Spin-3/2 Ising model on the Shastry–Sutherland lattice, with J₁, J₂, J₃, J₄, h and D

The infinite Shastry–Sutherland lattice has sites (1,−2), (−2,−1), (2,1), (−1,2), repeated with periods (6,0) and (0,6), with metric R² = x² + y². Each site has a doubled spin S = ±1 or ±3, and H = Σ J SᵢSⱼ + Σ D Sᵢ² − Σ h Sᵢ, counting each pair once, with couplings labelled by symmetry class.

class | R² | example | pairs per site
1 | 8 | (4,−1) to (2,1) | 1/2
2 | 10 | (2,1) to (−1,2) | 2
3 | 20 | (−2,−1) to (2,1) | 1
4 | 32 | (1,−2) to (5,2) | 1/2

Bound the ground-state energy per site, E₀, for (J₁, J₂, J₃, J₄, h, D) = (4, 2, 1, −1, 5, 4), (8, 7, 4, 2, 109, 8), (−3, 2, 1, −1, 23, 1), (10, 5, −2, 4, 86, −1), (4, 1, −2, −1, 1, 2), (20, 3, 21, −19, 103, 2) and (8, −1, 1, −2, 19, 1).

With spatial averages M = ⟨S⟩, Q = ⟨S²⟩ and C = ⟨SᵢSⱼ⟩, the energy per site is E = (1/2)J₁C₁ + 2J₂C₂ + J₃C₃ + (1/2)J₄C₄ − hM + DQ. An inequality that holds in every state of a small cluster can be averaged over all the cluster's symmetry images. That makes it a linear constraint on these moments in any configuration, periodic or not. Below, a, b, c, … are the values on a cluster's sites, in order, and brackets give the classes of their pairs. Each step adds a constraint that the last optimum violates, and minimizes E again. The steps were picked from a wider search, with the final certificate known.

For (4, 2, 1, −1, 5, 4), E = −5M + 4Q + 2C₁ + 4C₂ + C₃ − (1/2)C₄. Term by term, E ≥ −157/2 at the moments (M, Q, C₁, C₂, C₃, C₄) = (3, 1, −9, −9, −9, 9).
On the site a (2,1), ⟨(a−2)²⟩ = 4 − 4M + Q ≥ 1, as the sum is odd, so L₁ = 3 − 4M + Q ≥ 0. It was −8 at the last optimum; now linear programming gives E ≥ −137/2 at (1, 1, −9, −9, −9, 9).
On (2,1), (−1,2) [in class 2], (a+b−1)² ≥ 1 gives L₂ = −2M + Q + C₂ ≥ 0. It was −10; now E ≥ −81/2 at (−3, 1, −9, −7, −9, 9).
On (−2,−1), (2,1) [in class 3], (a+b+1)² ≥ 1 gives L₃ = 2M + Q + C₃ ≥ 0. It was −14; now E ≥ −63/2 at (0, 9, −9, −9, −9, 9).
On the triangle a (2,1), b (−1,2), c (1,4) [bc in class 1; ab, ac in 2], (a+b+c)² ≥ 1 gives L₄ = −1 + 3Q + 2C₁ + 4C₂ ≥ 0. It was −28; now E ≥ −37/2 at (3, 9, −9, −2, −9, 9).
On the sites of L₃, (a+b−1)² ≥ 1 gives L₅ = −2M + Q + C₃ ≥ 0. It was −6; now E ≥ −25/2 at (3, 9, −9, −2, −3, 9).
On (4,−1), (2,1) [in class 1], (a+b−1)² ≥ 1 gives L₆ = −2M + Q + C₁ ≥ 0. It was −6; now E ≥ −21/2 at (7/3, 9, −13/3, −13/3, −13/3, 9).
On the sites of L₄, (a+b+c−2)² ≥ 1 gives L₇ = 3 − 12M + 3Q + 2C₁ + 4C₂ ≥ 0. It was −24; now E ≥ −9/2 at (1/3, 1, −1/3, −1/3, −1/3, 9).
On (1,−2), (5,2) [in class 4], (a−b+1)² ≥ 1 gives L₈ = Q − C₄ ≥ 0. It was −8, but (1/3, 9, −25/3, −7/3, −25/3, 9) still reaches −9/2.
On the square a (1,−2), b (−2,−1), c (2,1), d (−1,2) [ab, ac, bd, cd in 2; ad, bc in 3], ⟨(a+b+c+d−1)²⟩ = 1 − 8M + 4Q + 8C₂ + 4C₃ ≥ 1, so L₉ = −2M + Q + 2C₂ + C₃ ≥ 0. It was −14/3; now E ≥ 1/6 at (1/3, 1, −1/3, −1/3, 1/3, 1).
The certificate is E − 1/6 = (5/12)L₄ + L₆ + (1/12)L₇ + (1/2)L₈ + L₉, in which no term is negative. From above, a search of periodic cells suggests S = −1 where y ≡ 1, 5 mod 9; otherwise S = +1 (12-site cell). Per cell SᵢSⱼ sums to −2 over 6, −8 over 24, 4 over 12 and 6 over 6 pairs, which matches the optimum, so E₀ = 1/6.
Relative to the ordering energy (a uniformly random configuration’s energy minus this one’s), 20 − 1/6 = 119/6, the gap went 397%, 346%, 205%, 160%, 94%, 64%, 54%, 24%, 24%, 0, and dropping one constraint reopens it to 84% (L₄), 17% (L₆), 10% (L₇), 20% (L₈) or 24% (L₉). For general couplings the multipliers are (J₁ + 4J₂ − 2J₃ − h)/12 on L₄, (J₁ − 2J₂ + 2J₃)/2 on L₆, (2J₂ + h − J₁ − 4J₃)/12 on L₇, −J₄/2 on L₈, J₃ on L₉ and (J₄ + 2D − J₁ − J₂ − J₃)/2 on (−1 + Q). Varying h alone, the proof holds for 4 ≤ h ≤ 10.

For (8, 7, 4, 2, 109, 8), E = −109M + 8Q + 4C₁ + 14C₂ + 4C₃ + C₄. With L₁ to L₉, E ≥ −264 at (3, 9, 3, 0, −3, −9).
On the sites of L₆, (a+b−3)² ≥ 1 gives L₁₀ = 4 − 6M + Q + C₁ ≥ 0. It was −2; now E ≥ −262 at (3, 9, 5, −1, −1, −9).
On the sites of L₆, −3a − 3b + ab ≥ −9 in all 4² states, so L₁₁ = 9 − 6M + C₁ ≥ 0. It was −4; now E ≥ −258 at (3, 9, 9, −3, 3, −9).
On the sites of L₉, ⟨(a+b+c+d−7)²⟩ = 49 − 56M + 4Q + 8C₂ + 4C₃ ≥ 1, so L₁₂ = 12 − 14M + Q + 2C₂ + C₃ ≥ 0. It was −24; now E ≥ −888/7 at (13/7, 5, 15/7, 0, 9, −9).
On the rhombus a (1,−2), b (4,−1), c (2,1), d (5,2) [bc in 1; ab, ac, bd, cd in 2; ad in 4], ⟨(a+2b+2c+d−11)²⟩ = 121 − 132M + 10Q + 8C₁ + 16C₂ + 2C₄ ≥ 1, so L₁₃ = 60 − 66M + 5Q + 4C₁ + 8C₂ + C₄ ≥ 0. It was −38; now E ≥ −502/5 at (1, 27/5, −3, 0, −17/5, −9).
On the sites of L₁₃, ⟨(a+2b+2c+d−9)²⟩ = 81 − 108M + 10Q + 8C₁ + 16C₂ + 2C₄ ≥ 1, so L₁₄ = 40 − 54M + 5Q + 4C₁ + 8C₂ + C₄ ≥ 0. It was −8; now E ≥ −593/6 at (5/3, 5, 1, 15/4, −7/6, −9).
On the sites of L₁₃, ⟨(a+b+c+d−7)²⟩ = 49 − 56M + 4Q + 2C₁ + 8C₂ + 2C₄ ≥ 1, so L₁₅ = 24 − 28M + 2Q + C₁ + 4C₂ + C₄ ≥ 0. It was −17/3; now E ≥ −96 at (5/3, 5, 1, 7/3, 5/3, 7/3).
The certificate is E + 96 = (1/2)L₁₀ + L₁₁ + 4L₁₂ + (1/4)L₁₃ + (1/4)L₁₄ + (1/2)L₁₅. Take S = −1 where y ≡ 1, 14 mod 18; S = +1 for 4, 7, 8, 11; otherwise S = +3 (12-site cell). Per cell SᵢSⱼ sums to 6 over 6, 56 over 24, 20 over 12 and 14 over 6 pairs, which matches the optimum, so E₀ = −96.
Relative to the ordering energy, 40 + 96 = 136, the gap went 124%, 122%, 119%, 23%, 3.2%, 2.1%, 0, and dropping one constraint reopens it to 0.49% (L₁₀), 2.9% (L₁₁), 31% (L₁₂), 0.42% (L₁₃), 1.0% (L₁₄) or 2.1% (L₁₅). The simpler choice of S = −1 where x ≡ 1 mod 6; S = +1 for 4; otherwise S = +3 (4-site cell) has moments (3/2, 5, 0, 2, 0, 0), so the certificate's nonzero term is L₁₃ = 2, and it lies (1/4)·2 = 1/2 above the lower bound.

For (−3, 2, 1, −1, 23, 1), E = −23M + Q − (3/2)C₁ + 4C₂ + C₃ − (1/2)C₄. With L₁ to L₁₅, E ≥ −54 at (6/5, 9, 9, −33/5, 9, 9).
On the sites of L₂, (a+b−3)² ≥ 1 gives L₁₆ = 4 − 6M + Q + C₂ ≥ 0. It was −4/5; now E ≥ −53 at (1, 9, 9, −7, 7, 9).
On the sites of L₂, −3a − 3b + ab ≥ −9 in all 4² states, so L₁₇ = 9 − 6M + C₂ ≥ 0. It was −4; now E ≥ −45 at (1, 9, 9, −3, −1, 9).
On the sites of L₉, ⟨(a+b+c+d−5)²⟩ = 25 − 40M + 4Q + 8C₂ + 4C₃ ≥ 1, so L₁₈ = 6 − 10M + Q + 2C₂ + C₃ ≥ 0. It was −2; now E ≥ −87/2 at (3/2, 9, 9, 0, 0, 9).
The certificate is E + 87/2 = (1/4)L₁₂ + 2L₁₇ + (3/4)L₁₈ + (3/2)(9 − C₁) + (1/2)(9 − C₄). Take S = −3 where x + y ≡ 3 mod 12; otherwise S = +3 (8-site cell). Per cell SᵢSⱼ sums to 36 over 4, 0 over 16, 0 over 8 and 36 over 4 pairs, which matches the optimum, so E₀ = −87/2.
Relative to the ordering energy, 5 + 87/2 = 97/2, the gap went 22%, 20%, 3.1%, 0, and dropping one constraint reopens it to 3.1% (L₁₂), 16% (L₁₇) or 3.1% (L₁₈). For general couplings the multipliers are D − J₃ on L₈, (2J₃ + h − 12J₂)/4 on L₁₂, 2J₂ − 2J₃ on L₁₇, (12J₂ + 2J₃ − h)/4 on L₁₈, −J₁/2 on (9 − C₁) and (2J₃ − J₄ − 2D)/2 on (9 − C₄). Varying h alone, the proof holds for 22 ≤ h ≤ 26.

For (10, 5, −2, 4, 86, −1), E = −86M − Q + 5C₁ + 10C₂ − 2C₃ + 2C₄. With L₁ to L₁₈, E ≥ −156 at (3, 9, 9, 9, 9, −3).
The certificate is E + 156 = 3L₁₁ + 2L₁₅ + 2L₁₇ + 5(9 − Q) + 2(9 − C₃). Take S = −3 where x − y ≡ 1, 11 mod 12; otherwise S = +3 (8-site cell). Per cell SᵢSⱼ sums to 0 over 4, 0 over 16, 72 over 8 and 0 over 4 pairs, and the moments are (3/2, 9, 0, 0, 9, 0), so E₀ = −156.
Relative to the ordering energy, −5 + 156 = 151, dropping one constraint reopens the gap to 7.9% (L₁₁), 11% (L₁₅) or 4.0% (L₁₇). The simpler choice of S = −3 where x + y ≡ 2 mod 3; otherwise S = +3 (4-site cell) has moments (3/2, 9, 0, 0, 0, 0), so the certificate's nonzero term is 9 − C₃ = 9, and it lies 2·9 = 18 above the lower bound.

For (4, 1, −2, −1, 1, 2), E = −M + 2Q + 2C₁ + 2C₂ − 2C₃ − (1/2)C₄. With L₁ to L₁₈, E ≥ −53/2 at (0, 9, −9, −2, 9, 9).
On the sites of L₄, (a+2b+2c)² ≥ 1 gives L₁₉ = −1 + 9Q + 8C₁ + 8C₂ ≥ 0. It was −8; now E ≥ −149/6 at (1/3, 9, −7, −3, 9, 9).
On the sites of L₄, (a+2b+2c−2)² ≥ 1 gives L₂₀ = 3 − 20M + 9Q + 8C₁ + 8C₂ ≥ 0. It was −8/3; now E ≥ −247/10 at (1/5, 9, −39/5, −11/5, 9, 9).
On a (1,−2), b (−1,2), c (5,2), d (1,4) [bd in 1; ab, cd in 3; ac in 4], −ab − ac + bd − cd ≥ −18 in all 4⁴ states, so L₂₁ = 18 + C₁ − 2C₃ − C₄ ≥ 0. It was −84/5; now E ≥ −35/2 at (1/3, 1, −1/3, −1/3, 9, −1/3).
On the sites of L₃, (a−b+1)² ≥ 1 gives L₂₂ = Q − C₃ ≥ 0. It was −8; now E ≥ −167/10 at (1/5, 9, −7, −3, 9, −7).
On the sites of L₁₃, ⟨(a+2b+2c+d−1)²⟩ = 1 − 12M + 10Q + 8C₁ + 16C₂ + 2C₄ ≥ 1, so L₂₃ = −6M + 5Q + 4C₁ + 8C₂ + C₄ ≥ 0. It was −76/5; now E ≥ −85/6 at (−4/3, 9, −9, −1, 9, −9).
On the sites of L₆, (a+b+1)² ≥ 1 gives L₂₄ = 2M + Q + C₁ ≥ 0. It was −8/3; now E ≥ −27/2 at (0, 19/3, −19/3, −2/3, 19/3, −1).
The certificate is E + 27/2 = (3/4)L₂₁ + (1/2)L₂₂ + (1/4)L₂₃ + (1/4)L₂₄. Take S = −3 where 3x − y ≡ 1, 11 mod 12; otherwise S = +3 (8-site cell). Per cell SᵢSⱼ sums to −36 over 4, 0 over 16, 72 over 8 and −36 over 4 pairs, and the moments are (0, 9, −9, 0, 9, −9), so E₀ = −27/2.
Relative to the ordering energy, 10 + 27/2 = 47/2, the gap went 55%, 48%, 48%, 17%, 14%, 2.8%, 0, and dropping one constraint reopens it to 48% (L₂₁), 17% (L₂₂), 14% (L₂₃) or 2.8% (L₂₄). The simpler choice of S = −3 where x ≡ 1 mod 2; otherwise S = +3 (4-site cell) has moments (0, 9, 9, −9, 9, 9), so the certificate's nonzero terms are L₂₃ = 18 and L₂₄ = 18, and it lies (1/4)·18 + (1/4)·18 = 9 above the lower bound.

For (20, 3, 21, −19, 103, 2), E = −103M + 2Q + 10C₁ + 6C₂ + 21C₃ − (19/2)C₄. With L₁ to L₂₄, E ≥ −1389/4 at (3/4, 9, −9/2, 0, −15/2, 9).
On the sites of L₃, −3a − 3b + ab ≥ −9 in all 4² states, so L₂₅ = 9 − 6M + C₃ ≥ 0. It was −3; now E ≥ −693/2 at (0, 9, −9, 0, −9, 9).
On the sites of L₂₁, ab − ac + bd + cd ≥ −18 in all 4⁴ states, so L₂₆ = 18 + C₁ + 2C₃ − C₄ ≥ 0. It was −18; now E ≥ −539/2 at (1, 9, −3, −1, −3, 9).
On a (1,−2), b (2,1), c (−1,2), d (5,2), e (1,4), add these lines, whose means follow the arrows:
  −3(a + d) − 6(b + c + e) → −24M
  2ce → 2C₁
  2(bc + be) + ab + bd → 6C₂
  2(ac + de) → 4C₃
  −2ad → −2C₄
Over 4⁵ states the least sum is −54, so L₂₇ = 27 − 12M + C₁ + 3C₂ + 2C₃ − C₄ ≥ 0. It was −6; now E ≥ −515/2 at (1, 9, −3, 1, −3, 9).
The certificate is E + 515/2 = 2L₈ + (73/18)L₁₁ + (82/9)L₂₅ + (71/18)L₂₆ + 2L₂₇ + (14/9)(9 − C₄). Take S = −3 at (4,−7), (−4,−5), (−7,−4), (1,−2), (10,−1), (2,1), (5,2), (−5,4), (−2,5), (8,7), (−1,8), (7,10); otherwise S = +3, with periods (18,0), (0,18) (36-site cell). Per cell SᵢSⱼ sums to −54 over 18, 72 over 72, −108 over 36 and 162 over 18 pairs, which matches the optimum, so E₀ = −515/2.
Relative to the ordering energy, 10 + 515/2 = 535/2, the gap went 34%, 33%, 4.5%, 0, and dropping one constraint reopens it to 3.0% (L₈), 6.1% (L₁₁), 23% (L₂₅), 27% (L₂₆) or 4.5% (L₂₇). As M = 1 − (1/18)L₁₁ − (1/9)L₂₅ + (1/18)L₂₆ − (1/18)(9 − C₄), any configuration within ε of E₀ has 1 − (1/28)ε ≤ M ≤ 1 + (1/71)ε.

For (8, −1, 1, −2, 19, 1), E = −19M + Q + 4C₁ − 2C₂ + C₃ − C₄. With L₁ to L₂₇, E ≥ −54 at (9/11, 63/11, −45/11, 9, −45/11, 63/11).
On the sites of L₄, −ab − ac + bc ≥ −9 in all 4³ states, so L₂₈ = 9 + C₁ − 2C₂ ≥ 0. It was −144/11; now E ≥ −450/11 at (9/11, 63/11, −45/11, 27/11, −45/11, 63/11).
On the sites of L₂₇, add:
  6b − 3(a + d) − 12(c + e) → −24M
  6(a² + d²) + 3(c² + e²) → 18Q
  8ce → 8C₁
  −(ab + bd) − 4(bc + be) → −10C₂
  4(ac + de) → 8C₃
  −12ad → −12C₄
Over 4⁵ states the least sum is −36, so L₂₉ = 18 − 12M + 9Q + 4C₁ − 5C₂ + 4C₃ − 6C₄ ≥ 0. It was −216/11; now E ≥ −1134/29 at (27/29, 9, −99/29, 81/29, −99/29, 225/29).
On the sites of L₂₇, add:
  6b − 3(a + d) − 6(c + e) → −12M
  2ce → 2C₁
  −(ab + bd) − 2(bc + be) → −6C₂
  2(ac + de) → 4C₃
  −2ad → −2C₄
Over 4⁵ states the least sum is −54, so L₃₀ = 27 − 6M + C₁ − 3C₂ + 2C₃ − C₄ ≥ 0. It was −144/29; now E ≥ −192/5 at (3/5, 9, −27/5, 9/5, −9/5, 9).
The certificate is E + 192/5 = (1/10)L₈ + (14/5)L₁₁ + (2/15)L₂₆ + (1/2)L₂₈ + (1/10)L₂₉ + (1/6)L₃₀. Take S = −3 where 4x + 3y ≡ 1, 5, 8, 10, 14, 16, 19, 23 mod 30; otherwise S = +3 (20-site cell). Per cell SᵢSⱼ sums to −54 over 10, 72 over 40, −36 over 20 and 90 over 10 pairs, which matches the optimum, so E₀ = −192/5.
Relative to the ordering energy, 5 + 192/5 = 217/5, the gap went 36%, 5.8%, 1.6%, 0, and dropping one constraint reopens it to 26% (L₁₁), 2.2% (L₂₆), 7.8% (L₂₈), 2.8% (L₂₉) or 1.6% (L₃₀). Dropping just L₈ costs nothing. As M = 3/5 − (1/10)L₁₁ + (1/15)L₂₆ + (1/10)L₂₈ − (1/15)L₃₀, any configuration within ε of E₀ has 3/5 − (2/5)ε ≤ M ≤ 3/5 + (1/2)ε.

The searches whose results were kept took 1 s.